Two atoms in a one-dimensional trap with a point barrier

Atoms A and B of masses 1 and 4 move on a continuous line, each in a harmonic trap with ħ = ω = 1, at whose centre sits a fixed point barrier C. Pairs repel by gδ(x − x′), with g(AB) = 3, g(AC) = 1 and g(BC) = 1. E is the lowest level of even parity.

Bounds are rounded outwards (lower ones down, upper ones up). Gaps come from the printed numbers.

In mass-scaled coordinates this is a plane oscillator, where a pair of reduced mass μ makes a δ line of strength γ = g√μ: 3√(4/5) = 2.6833 for AB, 1√1 = 1.0000 for AC and 1√4 = 2.0000 for BC. Each ordering fills a wedge of angle φ, with cos²φ = (4/5) × 1/1² = 4/5 (26.565°) for BAC, cos²φ = (4/5) × 4/4² = 1/5 (63.435°) for ABC and φ = 90° for ACB. Free levels are 1, 3, 3, 3, 5, 5, 5, 5, …, and hard cores on all three pairs give 1 + 180°/90.000° in ACB, so 1 ≤ E ≤ 3.

In the free state with (0, 0) quanta along and across AB, √π V = 2.6833 + 1.0000 + 2.0000 ≈ 5.683, so first order estimates 1 + 5.683/√π = 4.206, beyond even the hard-core value.

Weinstein weakens each line by letting it act on only n Hermite modes. With G their free resolvent, each negative eigenvalue of 1/γ + G(ε) is a level lifted above ε. Take ε = 2.16 and the mode exp(−x²/2), which leaves 1.66 for the motion across. On one line G = Γ(−0.58)/2Γ(−0.08) = 0.1382. Between lines √π G = Σⱼ C(2j, j) 4⁻ʲ cos²ʲφ/(2j + 1 − ε):
AB and AC: −1/1.16 + (2/5)/0.84 + (6/25)/2.84 + (4/25)/4.84 + (14/125)/6.84 + …, so the whole series gives G = −0.1280
AB and BC: −1/1.16 + (1/10)/0.84 + (3/200)/2.84 + (1/400)/4.84 + (7/16000)/6.84 + …, so G = −0.4159
AC and BC: −1/1.16, so G = −0.4864.
On AB, AC and BC, 1/γ + G = [[0.3727 + 0.1382, −0.1280, −0.4159], [−0.1280, 1.0000 + 0.1382, −0.4864], [−0.4159, −0.4864, 0.5000 + 0.1382]], with eigenvalues −0.0072, 0.845 and 1.45. Of one free level under 2.16, none can stay, so E ≥ 2.16. At 2.21, [[0.554, −0.090, −0.391], [−0.090, 1.182, −0.466], [−0.391, −0.466, 0.682]] lifts zero of one, too few.

Rayleigh–Ritz with polynomials in each wedge's polar coordinates gives upper bounds. Gaps are relative to the shift from 1, about 1.37.
n | trial functions | lower | upper | gap | time
1 | 7 | 2.16 | 2.42 | 19% | 0.11 s
2 | 19 | 2.349 | 2.374 | 1.8% | 0.15 s
4 | 61 | 2.3674 | 2.3720 | 0.34% | 0.21 s
8 | 127 | 2.3707 | 2.3719 | 0.088% | 0.34 s
16 | 271 | 2.37152 | 2.37189 | 0.027% | 0.78 s
32 | 433 | 2.37176 | 2.37189 | 0.0095% | 2.3 s
So 2.37176 ≤ E ≤ 2.37189. Eight modes give 1.975 without AB (whose trial ⟨V⟩ is 0.118), 2.134 without AC (whose trial ⟨V⟩ is 0.145) and 1.832 without BC (whose trial ⟨V⟩ is 0.229).

The same methods enclose the other low levels of this symmetry.
level | free | bounds (lower at n = 8) | all cores hard
second | 3 | [3.345437, 3.345525] | 1 + 180°/63.435° ≈ 3.838 in ABC
third | 3 | [4.11083, 4.11111] | 3 + 180°/90.000° ≈ 5.000 in ACB
fourth | 3 | [4.2565, 4.2596] | 1 + 360°/90.000° ≈ 5.000 in ACB
fifth | 5 | [5.29900, 5.29920] | 3 + 180°/63.435° ≈ 5.838 in ABC
sixth | 5 | [5.556410, 5.556461] | 1 + 360°/63.435° ≈ 6.675 in ABC

Scaling all couplings:
g(AB), g(AC), g(BC) | lower at n = 16 | upper
0.3, 0.1, 0.1 | 1.2886449 | 1.2886535
1.5, 0.5, 0.5 | 1.99135 | 1.99158
6, 2, 2 | 2.64911 | 2.64945
30, 10, 10 | 2.91990 | 2.92009